Bottom of the lowest band, from local energies, in a hexagonal lattice with plane group p31m

A particle in the infinite continuum has H = −∇² + V, where

V = 0.3 C₁ + 0.2 C₂ − 0.2 C₃
C₁ = cos x + cos y + cos(x − y)
C₂ = sin(2x − y) − sin(x − 2y) − sin(x + y)
C₃ = cos 2x + cos 2y + cos(2x − 2y)

The coordinates are the phases bᵢ·r of the cell's reciprocal basis, so ∇² = ∂x² + ∂x∂y + ∂y², with energies in units of ħ²b₁²/2m. Reciprocal vectors G = (h, j) have integer entries, and |G|² = h² + hj + j². Bound the least energy E₀, which is measured from V's mean.

Bounds are rounded outwards (lower ones down, upper ones up). Percentages come from the printed numbers.

Term by term V ≥ −(0.3×3 + 0.2×3 + 0.2×3) = −2.1, and subdividing the cell proves V ≥ v = −1.04. To improve on E₀ ≥ −1.04, write H = (∇ + ∇S)†·(∇ + ∇S) + ε, with S real and periodic. Here ε = V + ∇²S − |∇S|² is the local energy of exp(−S). The first term is nonnegative and annihilates exp(−S), so min ε ≤ E₀ ≤ max ε (Barta).

Build S from C₁, C₂ and C₃. Each symmetrized wave C below has −∇²C = tC, so its coefficient in ∇Cᵢ·∇Cⱼ is that in CᵢCⱼ times (tᵢ + tⱼ − t)/2.

wave | t | size at most
C₁ | 1 | 3
C₂ | 3 | 3
C₃ | 4 | 3
C₄ = cos(2x − y) + cos(x − 2y) + cos(x + y) | 3 | 3
C₅ = cos(3x − 2y) + cos(3x − y) + cos(2x − 3y) + cos(2x + y) + cos(x − 3y) + cos(x + 2y) | 7 | 6
C₆ = sin(3x − 2y) + sin(3x − y) − sin(2x − 3y) − sin(2x + y) − sin(x − 3y) − sin(x + 2y) | 7 | 6
C₇ = cos 3x + cos 3y + cos(3x − 3y) | 9 | 3
C₈ = cos(4x − 2y) + cos(2x − 4y) + cos(2x + 2y) | 12 | 3
C₉ = sin(4x − 3y) + sin(4x − y) − sin(3x − 4y) − sin(3x + y) − sin(x − 4y) − sin(x + 3y) | 13 | 6
C₁₀ = cos 4x + cos 4y + cos(4x − 4y) | 16 | 3

C₁² = 3/2 + C₁ + C₄ + (1/2) C₃, so |∇C₁|² = 3/2 + (1/2) C₁ − (1/2) C₄ − (1/2) C₃
C₁C₂ = (1/2) C₆, so ∇C₁·∇C₂ = −(3/4) C₆
C₁C₃ = (1/2) C₁ + C₄ + (1/2) C₅ + (1/2) C₇, so ∇C₁·∇C₃ = C₁ + C₄ − (1/2) C₅ − C₇
C₂² = 3/2 − C₄ + C₇ − (1/2) C₈, so |∇C₂|² = 9/2 − (3/2) C₄ − (3/2) C₇ + (3/2) C₈
C₂C₃ = −(1/2) C₆ + (1/2) C₉, so ∇C₂·∇C₃ = −(3/2) C₉
C₃² = 3/2 + C₃ + C₈ + (1/2) C₁₀, so |∇C₃|² = 6 + 2 C₃ − 2 C₈ − 2 C₁₀

For S = s₁C₁ + s₂C₂ + s₃C₃, ε has mean −1.5 s₁² − 4.5 s₂² − 6 s₃², and its terms include C₁ times 0.3 − s₁ − 0.5 s₁² − 2 s₁s₃, C₂ times 0.2 − 3 s₂ and C₃ times −0.2 − 4 s₃ + 0.5 s₁² − 2 s₃².

The coefficients 0.3, 1/15 and −0.05 would make ∇²S cancel V. Tuned for a term-by-term estimate, S = 0.28 C₁ + 0.066 C₂ − 0.041 C₃ gives
ε = −0.147288 + 0.00376 C₁ + 0.002 C₂ − 0.000162 C₃ + 0.068694 C₄ − 0.01148 C₅ + 0.02772 C₆ − 0.016426 C₇ − 0.003172 C₈ − 0.008118 C₉ + 0.003362 C₁₀.
The waves add up to at most 0.5767 in size, so E₀ ≥ −0.724.

Tuned for the true minimum, S = 0.16 C₁ + 0.058 C₂ − 0.051 C₃ gives
ε = −0.069144 + 0.14352 C₁ + 0.026 C₂ + 0.011598 C₃ + 0.034166 C₄ − 0.00816 C₅ + 0.01392 C₆ − 0.011274 C₇ + 0.000156 C₈ − 0.008874 C₉ + 0.005202 C₁₀.
Subdivision proves −0.231 ≤ ε ≤ 0.44 everywhere.

Since min ε is concave in S, it can be maximized numerically, and then proved by subdivision. The listed waves join S in order of their terms' sizes in the last ε above. The shortfall is measured from the upper end of −0.14193 ≤ E₀ ≤ −0.14192, which Ritz's method and a Schur complement give in 490 fully symmetric functions (the ground state is positive, so it has that symmetry).

waves in S | rounded coefficients of C₁, C₂, C₃ | E₀ ≥ | relative shortfall | time
C₁, C₂ and C₃ | 0.16, 0.058, −0.052 | −0.229 | 61% | 40 ms
+ C₄, C₆ | 0.26, 0.062, −0.039 | −0.183 | 29% | 54 ms
+ C₅, C₇, C₉ | 0.26, 0.063, −0.042 | −0.157 | 11% | 0.1 s
+ C₈, C₁₀ | 0.26, 0.065, −0.042 | −0.153 | 7.8% | 0.1 s
+ 10 more from the previous row's ε | 0.26, 0.065, −0.042 | −0.1465 | 3.2% | 0.6 s
+ 20 more from the previous row's ε | 0.26, 0.065, −0.042 | −0.1446 | 1.9% | 6.6 s

Second-order perturbation theory gives −0.3²×(3/2)/1 − 0.2²×(3/2)/3 − 0.2²×(3/2)/4 ≈ −0.1700, which is provably too low, by about 20% of |E₀|.

Scale V by λ, and compare the first row's bound and relative shortfall with those of the Schur complement on the 5 functions of least t, which lowers λV among the rest to a floor proved afresh for each λ. Barta's bounds use the unrounded coefficients.

λ | E₀ at most | floor of λV | rounded coefficients in S | Barta | Schur
0.25 | −0.01026100 | −0.259 | 0.063, 0.016, −0.013 | −0.0215 (110%) | −0.01026132 (0.0031%)
1 | −0.14192 | −1.04 | 0.16, 0.058, −0.052 | −0.229 (61%) | −0.14217 (0.18%)
4 | −1.397 | −4.15 | 0.23, 0.17, −0.18 | −1.80 (29%) | −1.494 (6.9%)
16 | −10.07 | −16.6 | 0.41, 0.38, −0.42 | −10.86 (7.8%) | −14.5 (44%)

Barta's bound is the higher only at λ = 16.